The order of the low levels of H₇⁵⁺ (centred hexagon, R = 3 bohr)

Two electrons move in the continuum around fixed nuclei: H(2), H(3), H(4), H(5), H(6) and H(7) go round a regular hexagon, at a distance R from H(1) at its centre, where R = 3. In atomic units Ĥ = h₁ + h₂ + 1/r₁₂, with h = −∇²/2 − 1/r_H(1) − 1/r_H(2) − 1/r_H(3) − 1/r_H(4) − 1/r_H(5) − 1/r_H(6) − 1/r_H(7). Energies omit the nuclear repulsion, 12·1/3 + 6·1/5.196 + 3·1/6 ≈ 5.655. The point group is D6h, with H(1) at (0, 0, 0) and H(2) at (3.00, 0, 0) and the others placed by symmetry. Levels are numbered 1¹A₁g, 2¹A₁g, … in each sector. How much of their order can be proved?

Bounds are rounded outwards (lower ones down, upper ones up). Gaps come from the printed numbers.

The states of h below −1.03 are counted by the eigenvalues above 1 of its Birman–Schwinger kernel. Expanding that in 1428 Sturmians, with a bound on the rest, shows that eigenvalue number 26 is at most 0.976, so there are only 25: 4×a₁g + 3×e₁u + 3×e₂g + b₁u + 3×a₂u + e₁g + b₂u + e₂u. Gaussian orbitals |i⟩ approximate those. Bounds on their residuals prove h ≥ Σ eᵢ|i⟩⟨i| − 1.03(1 − P), where P projects on all 25. These are the main ones used below, with their radius about the centre of charge, their mean inverse distance from each kind of centre (which shows where they sit) and their e:

orbital | √⟨r²⟩ | ⟨1/r_H(1)⟩ | ⟨1/r_H(2)⟩ | e
1a₁g | 1.79 | 0.94 | 0.35 | −2.5274
1e₁u | 2.82 | 0.41 | 0.39 | −2.1754
2a₁g | 2.86 | 0.66 | 0.38 | −2.0046
1e₂g | 3.13 | 0.35 | 0.40 | −1.9282
1b₁u | 3.3 | 0.32 | 0.43 | −1.7537
1a₂u | 2.6 | 0.48 | 0.29 | −1.7399

Without repulsion a configuration has its bare energy, the sum of its e. A state with an electron outside P is only known to lie above −2.5274 − 1.03 = −3.5574, a ceiling on every bound from these orbitals. Bazley's projection restores part of the repulsion: by Cauchy–Schwarz, 1/r₁₂ is at least the operator that is (Q r₁₂ Q)⁻¹ on a set Q of configurations and 0 elsewhere, so that replacement lowers every level. Here Q holds all 625 products, and the true Ĥ in the same space gives upper bounds (26 s). Each gap is relative to the level's distance below the one-electron ion at −2.527.

level | leading configuration (uncertified) | its bare energy | lower | upper | gap
1¹A₁g | (1a₁g)² 84% | −2.5274 − 2.5274 = −5.0548 | −4.591 | −4.572 | 0.93%
1³E₁u | 1a₁g 1e₁u 96% | −2.5274 − 2.1754 = −4.7028 | −4.401 | −4.395 | 0.32%
1¹E₁u | 1a₁g 1e₁u 93% | −2.5274 − 2.1754 = −4.7028 | −4.311 | −4.295 | 0.90%
1³A₁g | 1a₁g 2a₁g 98% | −2.5274 − 2.0046 = −4.5320 | −4.209 | −4.195 | 0.84%
1¹E₂g | 1a₁g 1e₂g 68% | −2.5274 − 1.9282 = −4.4556 | −4.174 | −4.167 | 0.43%
1³E₂g | 1a₁g 1e₂g 97% | −2.5274 − 1.9282 = −4.4556 | −4.152 | −4.142 | 0.62%
2¹A₁g | 1a₁g 2a₁g 42% | −2.5274 − 2.0046 = −4.5320 | −4.116 | −4.073 | 2.8%
1³A₂g | (1e₁u)² 97% | −2.1754 − 2.1754 = −4.3508 | −4.074 | −4.069 | 0.32%
1³B₁u | 1a₁g 1b₁u 83% | −2.5274 − 1.7537 = −4.2811 | −4.003 | −3.991 | 0.82%
1¹B₁u | 1a₁g 1b₁u 87% | −2.5274 − 1.7537 = −4.2811 | −4.002 | −3.989 | 0.89%
2¹E₂g | (1e₁u)² 62% | −2.1754 − 2.1754 = −4.3508 | −3.999 | −3.981 | 1.2%
3¹A₁g | (1e₁u)² 51% | −2.1754 − 2.1754 = −4.3508 | −3.968 | −3.935 | 2.3%
1³A₂u | 1a₁g 1a₂u 95% | −2.5274 − 1.7399 = −4.2673 | −3.931 | −3.920 | 0.79%
2³E₁u | 1e₁u 2a₁g 88% | −2.1754 − 2.0046 = −4.1800 | −3.915 | −3.905 | 0.73%
2¹E₁u | 1e₁u 2a₁g 58% | −2.1754 − 2.0046 = −4.1800 | −3.897 | −3.889 | 0.59%
1³B₂u | 1e₁u 1e₂g 98% | −2.1754 − 1.9282 = −4.1036 | −3.891 | −3.888 | 0.22%
1¹A₂u | 1a₁g 1a₂u 89% | −2.5274 − 1.7399 = −4.2673 | −3.879 | −3.858 | 1.6%
2³B₁u | 1e₁u 1e₂g 82% | −2.1754 − 1.9282 = −4.1036 | −3.863 | −3.852 | 0.83%
3³E₁u | 1e₁u 1e₂g 88% | −2.1754 − 1.9282 = −4.1036 | −3.817 | −3.808 | 0.70%
1¹B₂u | 1e₁u 1e₂g 85% | −2.1754 − 1.9282 = −4.1036 | −3.769 | −3.756 | 1.1%

The same calculation puts every other level at −3.715 or above, so exactly 6·1 + 4·2 + 6·3 + 4·6 = 56 states lie lower, counting each level's spin and spatial degeneracy. The proved order is 1¹A₁g < 1³E₁u < 1¹E₁u < 1³A₁g < 1¹E₂g < 1³E₂g < {2¹A₁g, 1³A₂g} < {1³B₁u, 1¹B₁u, 2¹E₂g} < 3¹A₁g < 1³A₂u < 2³E₁u < {2¹E₁u, 1³B₂u} < {1¹A₂u, 2³B₁u} < 3³E₁u < 1¹B₂u, with overlapping enclosures in braces. Repulsion puts 1³B₂u below 1¹A₂u, although 1e₁u 1e₂g starts 0.1637 above 1a₁g 1a₂u.

Separate Temple–Lehmann bounds with correlated Gaussians narrow 1¹A₁g to [−4.5768863, −4.5768331], 1³E₁u to [−4.396490, −4.396339], 1¹E₁u to [−4.299208, −4.298943], 2¹A₁g to [−4.0867, −4.0844] and 3¹A₁g to [−3.9501, −3.9453]. That sharpens the order to 1¹A₁g < 1³E₁u < 1¹E₁u < 1³A₁g < 1¹E₂g < 1³E₂g < 2¹A₁g < 1³A₂g < {1³B₁u, 1¹B₁u, 2¹E₂g} < 3¹A₁g < 1³A₂u < 2³E₁u < {2¹E₁u, 1³B₂u} < {1¹A₂u, 2³B₁u} < 3³E₁u < 1¹B₂u.

Where one configuration makes up at least half of both a triplet and a singlet of the same symmetry, the best of these enclosures test Hund's rule. The means are those of the pure configuration in each spin:

configuration | levels | ⟨r₁₂⟩ | ⟨1/r₁₂⟩ | singlet − triplet | lower level
1a₁g 1e₁u | 1³E₁u, 1¹E₁u | 3.50, 2.72 | 0.326, 0.461 | [0.097131, 0.097547] | triplet
1a₁g 1e₂g | 1³E₂g, 1¹E₂g | 3.44, 3.35 | 0.326, 0.373 | [−0.032, −0.015] | singlet
1a₁g 1b₁u | 1³B₁u, 1¹B₁u | 3.57, 3.54 | 0.316, 0.343 | [−0.011, 0.014] | undecided
1a₁g 1a₂u | 1³A₂u, 1¹A₂u | 3.13, 2.72 | 0.371, 0.471 | [0.041, 0.073] | triplet
1e₁u 2a₁g | 2³E₁u, 2¹E₁u | 4.26, 3.12 | 0.284, 0.424 | [0.008, 0.026] | triplet
1e₁u 1e₂g | 1³B₂u, 1¹B₂u | 4.86, 3.06 | 0.220, 0.394 | [0.119, 0.135] | triplet